Barta and Temple with polynomials for a quadratic-plus-quartic potential in a disc

(a) A particle in the unit disc, with ψ = 0 on the boundary, has H = −∇² + V with V = 2r² + 20r⁴ (ħ²/2m = 1). E₀ is its lowest energy with angular momentum ℓ = 1. Enclose E₀.
(b) As in (a), with V = 30r² + 20r⁴.

Bounds are rounded outwards (lower ones down, upper ones up), the second level without V is rounded down, and energy variances are rounded up. Gaps and percentages come from the rounded numbers as printed.

(a) Writing ψ = re^(iθ)f(r) makes f a radial function in 4 dimensions, with ∇²f = f″ + 3f′/r and weight r³.

If f > 0 inside, Barta's inequality gives E₀ ≥ inf U, where U = Hf/f.

For f = (1 − r²)(1 − r²/2) = 1 − 3r²/2 + r⁴/2, Hf = 12 − 10r² + 17r⁴ − 29r⁶ + 10r⁸, and
  (2 − r²)(U − 12) = 16r² + 38r⁴ − 20r⁶ = r⁴(38 − 20r²) + 16r² ≥ 0
so E₀ ≥ 12.

For f = (1 − r²)(1 − 61r²/50 + 27r⁴/50) = 1 − 111r²/50 + 44r⁴/25 − 27r⁶/50, Hf = 444/25 − 1006r²/25 + 1037r⁴/25 − 1022r⁶/25 + 853r⁸/25 − 54r¹⁰/5, and
  (1 − r)(1 + r)(50 − 61r² + 27r⁴)(U − 709/40) = 7/4 − 1781r²/40 + 2571r⁴/5 − 62617r⁶/40 + 1706r⁸ − 540r¹⁰ = (r² − 3/5)²[(r² − 1/20)²(1004 − 540r²) + 11/10 + 13r²/40] + 8(r² − 23/100)² + 17/625 ≥ 0
so E₀ ≥ 709/40 = 17.725.

Without V the second level of this sector is j² > 49, with j the second zero of the Bessel function of order 1. As
  V = 2r² + 20r⁴ ≥ 0
H's second level is E₁ ≥ 49 = ρ. If E₁ ≥ ρ, then (H − E₀)(H − ρ) ≥ 0, so a state of mean energy η < ρ and variance σ² gives Temple's bounds η − σ²/(ρ − η) ≤ E₀ ≤ η.

For f = 1 − 21r²/10 + 3r⁴/2 − 2r⁶/5, (H − 18)f = −6/5 + 19r²/5 + 8r⁴ − 159r⁶/5 + 146r⁸/5 − 8r¹⁰. Averaging over the normalized measure, ⟨rⁿ⟩ = 4/(n + 4). Then
  ‖f‖² = ⟨1 − 21r²/5 + 741r⁴/100 − 71r⁶/10 + 393r⁸/100 − 6r¹⁰/5 + 4r¹²/25⟩ = 1 − 14/5 + 741/200 − 71/25 + 131/100 − 12/35 + 1/25 = 101/1400
  (f, (H − 18)f) = ⟨−6/5 + 158r²/25 − 89r⁴/50 − 2121r⁶/50 + 5323r⁸/50 − 6011r¹⁰/50 + 1833r¹²/25 − 592r¹⁴/25 + 16r¹⁶/5⟩ = −6/5 + 316/75 − 89/100 − 2121/125 + 5323/150 − 6011/175 + 1833/100 − 1184/225 + 16/25 = 19/15750
  ‖(H − 18)f‖² = ⟨36/25 − 228r²/25 − 119r⁴/25 + 3428r⁶/25 − 6194r⁸/25 − 6692r¹⁰/25 + 35441r¹²/25 − 49628r¹⁴/25 + 34036r¹⁶/25 − 2336r¹⁸/5 + 64r²⁰⟩ = 36/25 − 152/25 − 119/50 + 6856/125 − 6194/75 − 1912/25 + 35441/100 − 99256/225 + 34036/125 − 4672/55 + 32/3 = 2117/49500
so η = 18 + (19/15750)/(101/1400) = 81886/4545 and σ² = (2117/49500)/(101/1400) − (76/4545)² < 0.593. Thus E₀ ≥ 81886/4545 − 0.593/(49 − 81886/4545) > 17.9975.

So 17.9975 ≤ E₀ ≤ 18.0168, a gap of 0.13% of the kinetic energy (14.9). Numerically (uncertified) E₀ ≈ 18.00156. On the same scale the lower bounds 12.0000, 17.7250 and 17.9975 miss it by 40%, 1.9% and 0.027%, and the upper by 0.10%.

(b) For f = (1 − r²)(1 − 9r²/5 + 6r⁴/5) = 1 − 14r²/5 + 3r⁴ − 6r⁶/5, Hf = 112/5 − 42r² − 32r⁴/5 + 34r⁶ + 24r⁸ − 24r¹⁰, and
  (1 − r)(1 + r)(5 − 9r² + 6r⁴)(U − 112/5) = 518r²/5 − 368r⁴ + 1522r⁶/5 + 120r⁸ − 120r¹⁰ = r²(r² − 1/2)²[(1 − r²)(120 + 120r²) + 631/5] + (441/5)r²(r² − 29/42)² ≥ 0
so E₀ ≥ 112/5 = 22.4.

As
  V = 30r² + 20r⁴ ≥ 0
H's second level is E₁ ≥ 49 = ρ.

For f = 1 − 8r²/3 + 5r⁴/2 − 5r⁶/6, (H − 26)f = −14/3 + 118r²/3 − 85r⁴ + 130r⁶/3 + 25r⁸ − 50r¹⁰/3. Averaging over the normalized measure, ⟨rⁿ⟩ = 4/(n + 4). Then
  ‖f‖² = ⟨1 − 16r²/3 + 109r⁴/9 − 15r⁶ + 385r⁸/36 − 25r¹⁰/6 + 25r¹²/36⟩ = 1 − 32/9 + 109/18 − 6 + 385/108 − 25/21 + 25/144 = 145/3024
  (f, (H − 26)f) = ⟨−14/3 + 466r²/9 − 1814r⁴/9 + 3350r⁶/9 − 2015r⁸/6 + 575r¹⁰/6 + 425r¹²/6 − 125r¹⁴/2 + 125r¹⁶/9⟩ = −14/3 + 932/27 − 907/9 + 1340/9 − 2015/18 + 575/21 + 425/24 − 125/9 + 25/9 = −5/1512
  ‖(H − 26)f‖² = ⟨196/9 − 3304r²/9 + 21064r⁴/9 − 63820r⁶/9 + 93605r⁸/9 − 47200r¹⁰/9 − 11050r¹²/3 + 5000r¹⁴ − 7375r¹⁶/9 − 2500r¹⁸/3 + 2500r²⁰/9⟩ = 196/9 − 6608/27 + 10532/9 − 25528/9 + 93605/27 − 94400/63 − 5525/6 + 10000/9 − 1475/9 − 5000/33 + 1250/27 = 1763/4158
so η = 26 + (−5/1512)/(145/3024) = 752/29 and σ² = (1763/4158)/(145/3024) − (2/29)² < 8.84. Thus E₀ ≥ 752/29 − 8.84/(49 − 752/29) > 25.547.

So 25.547 ≤ E₀ ≤ 25.932, a gap of 2.4% of the kinetic energy (16.2). Numerically (uncertified) E₀ ≈ 25.8655. On the same scale the lower bounds 22.400 and 25.547 miss it by 21% and 2.0%, and the upper by 0.41%.